Weighted clusters for the spin-1/2 Heisenberg model on a four-coordinated tetragonal net, J = (−0.5, 1)

Spins 1/2 sit on an infinite four-coordinated tetragonal net. Its 3D cell has four sites (A1 to A4), and A4(0,1,0) is A4 shifted by (0,1,0) cells. Each cell's eight bonds form two symmetry classes:
class 1, J₁ = −0.5: A1–A4, A1–A4(0,1,0), A2–A3, A2–A3(−1,0,0) (making chains)
class 2, J₂ = 1: A1–A2, A1–A3(−1,0,−1), A2–A4(0,1,1), A3–A4 (making chains)
H = Σ J Sᵢ·Sⱼ counts each bond once, with ħ = 1. Bound the ground-state energy per site, e.

Bounds are rounded outwards (lower ones down, upper ones up). Gaps and percentages come from the printed numbers.

Let c₁, c₂ be the means of ⟨S·S⟩ over each class. Then e = −0.5 c₁ + c₂. Adding angular momenta shows −c₁ ≥ −1/4 on a bond and 2c₂ ≥ −1 on a two-arm star (A1, A2, A3(−1,0,−1)). Multiplying by 0.5 and 0.5 and summing gives e ≥ −0.6250.

Any state bounds e from above. These repeat a unit along the given cell vectors, perhaps with commuting or disjoint gates on top, so that interval arithmetic can evaluate them on the infinite lattice.
optimized unit | repeated by | e ≤
four unentangled spins | (1,0,0) (0,1,0) (0,0,1) | −0.375 + 10⁻⁶
four spins with 8 commuting gates exp(−iθSᶻSᶻ), one a bond, in local axes | (1,0,0) (0,1,0) (0,0,1) | −0.4815
one 16-site cluster | (1,2,2) (1,0,0) (1,−1,1) | −0.4834
one 16-site cluster joined by two 4-site gates | (1,2,2) (1,0,0) (1,−1,1) | −0.4908

For Anderson's cluster bound, spread one cell's total couplings, −2 for c₁ and 4 for c₂, over the matching terms in a cluster, to make an operator W. Averaged over its symmetry copies, ⟨W⟩ = 4e in the ground state, so e ≥ λ/4 for its lowest eigenvalue λ. The weights can be tuned, and other terms added with weights that cancel over equivalent places, since neither changes that average. These are six of 50 clusters tried with tuned weights, each the best trade-off of bound and simplicity in its size range, except V, picked as a weaker contrast:
I, a class-1 bond with four of its six neighbours: A1, A4, A2, A3, A2(0,−1,−1), A3(−1,0,−1)
II, a square with four of its eight neighbours: A1, A2, A3, A4, A1(1,0,1), A2(0,−1,−1), A3(−1,0,−1), A4(0,1,1)
III, a class-1 bond with its six neighbours and two further sites: A1, A4, A2, A3, A2(0,−1,−1), A3(−1,0,−1), A1(0,−1,0), A4(0,1,0), A1(1,0,1), A4(0,1,1)
IV, a square with its eight neighbours: A1, A2, A3, A4, A1(1,0,1), A2(0,−1,−1), A3(−1,0,−1), A4(0,1,1), A1(0,−1,0), A2(1,0,0), A3(−1,0,0), A4(0,1,0)
V, an octagon with four of its 16 neighbours: A1, A2, A3(−1,0,0), A4(−1,0,0), A2(−1,−1,−1), A1(−1,−1,−1), A4(−1,0,−1), A3(−1,0,−1), A2(0,0,−1), A4(0,1,0), A1(−1,−1,0), A3(−2,−1,−1)
VI, a square with its eight neighbours and four further sites: A1, A2, A3, A4, A1(1,0,1), A2(0,−1,−1), A3(−1,0,−1), A4(0,1,1), A1(0,−1,0), A2(1,0,0), A3(−1,0,0), A4(0,1,0), A1(0,0,1), A2(0,0,−1), A3(−1,−1,−1), A4(1,1,1)

The table has certified lower bounds on e, with the number of free weights in brackets. The gap is from a row's best bound to the best trial state's energy, relative to that energy's magnitude, 0.4908.
cluster | sites | bonds by class | equal weights | tuned weights | added pair terms | added four-site terms | gap | seconds
I | 6 | 2+4 | −0.5713 | −0.5604 (2) | none free | none free | 14% | <0.1
II | 8 | 2+6 | −0.5901 | −0.5583 (1) | none free | none free | 14% | 0.2
III | 10 | 4+6 | −0.5818 | −0.5478 (4) | −0.5447 (10) | −0.5441 (64) | 11% | 1
IV | 12 | 6+6 | −0.5828 | −0.5475 (2) | −0.5441 (4) | −0.5438 (10) | 11% | 0.7
V | 12 | 6+8 | −0.6266 | −0.5629 (3) | −0.5492 (4) | none free | 12% | 0.6
VI | 16 | 10+10 | −0.6564 | −0.5452 (4) | −0.5393 (10) | not run | 9.9% | 26
On VI, tuned weights close 67% of the gap from −0.6564 and added pair terms 3.6%. The 10 sites of III beat the 12 of V by 0.0051.

Number the sites of III from 1 to 10. Each row's terms share its weight evenly.
for | terms | equal weight | mean in a ground state of that W | tuned weight
c₁ | 1–2 | −0.5 | 0.129 | −0.8
c₁ | 1–8, 2–7 | −1 | 0.178 | −0.6
c₁ | 3–4 | −0.5 | 0.118 | −0.6
c₂ | 1–3, 2–4 | 4/3 | −0.256 | 2
c₂ | 1–6, 2–5 | 4/3 | −0.611 | 1.2
c₂ | 3–10, 4–9 | 4/3 | −0.652 | 0.8
Equal weights let c₂ be −0.652 on 3–10 but −0.256 on the equivalent 1–3. Tuning gives these two terms the weights 0.40 and 1.0, and both means become −0.465 in a mixture of the tuned W's lowest states. For total Sᶻ = 0, 1, 2, 3, 4, W's lowest levels are −2.1918, −2.1918, −2.0305, −1.7809, −0.7496, and no other sector goes below the least of them. With these rounded weights, interval Cholesky factorization proves W ≥ −2.1918, so e ≥ −0.5480. The table's −0.5478 comes from a separate certificate, with the weights tuned to seven decimals.

That optimum still tells apart operators that the lattice makes equivalent. Added terms equalize the set below, the best of up to four tried, using one of the six further free weights.
added terms | mean beforehand | weight
S·S on 1–4, 2–3 | −0.185 | 0.3
S·S on 5–7, 6–8 | −0.266 | −0.3
The six earlier weights are now −0.5, −1.2, −0.3, 2, 1.2, 0.8. With this rounding, W ≥ −2.1792, so e ≥ −0.5448, a gain of 0.0032. The table's −0.5447 comes from a separate certificate, with all ten free weights tuned to seven decimals.

The best lower bound is the table's entry for VI with added pair terms, whose certificate isn't printed. So −0.5393 ≤ e ≤ −0.4908, which is 0.1158 to 0.1643 below the unentangled state's −0.375. Quantum Monte Carlo on 864 sites at temperature 1/40 gives an uncertified −0.4987 ± 0.0001, 84% of the way from the lower bound to the upper.
uncertified mean | optimum of cluster VI | best trial state | difference × coefficient in e
c₁ | 0.1461 | 0.1539 | −0.0039
c₂ | −0.4662 | −0.4139 | 0.0523
The last column adds up to 0.0484, which differs from cluster VI's gap of 0.0485 owing to rounding.

Retuning cluster IV, without added terms, at other values of J₁ gives these bounds, beside its uncertified means:
J₁ | e ≥ | c₁ | c₂
−1.1 | −0.6663 | 0.22 | −0.43
−0.9 | −0.6236 | 0.21 | −0.44
−0.7 | −0.5835 | 0.19 | −0.45
−0.3 | −0.5188 | 0.12 | −0.48
−0.1 | −0.5023 | 0.04 | −0.50
0.3 | −0.5236 | −0.16 | −0.47
Used as a trial state at another J₁, the original ground state has energy e + (c₁)(J₁ + 0.5), which can't be below that row's bound. Since e ≤ −0.4908, J₁ = −0.1 gives c₁ ≥ (−0.5023 + 0.4908)/0.4 ≥ −0.029.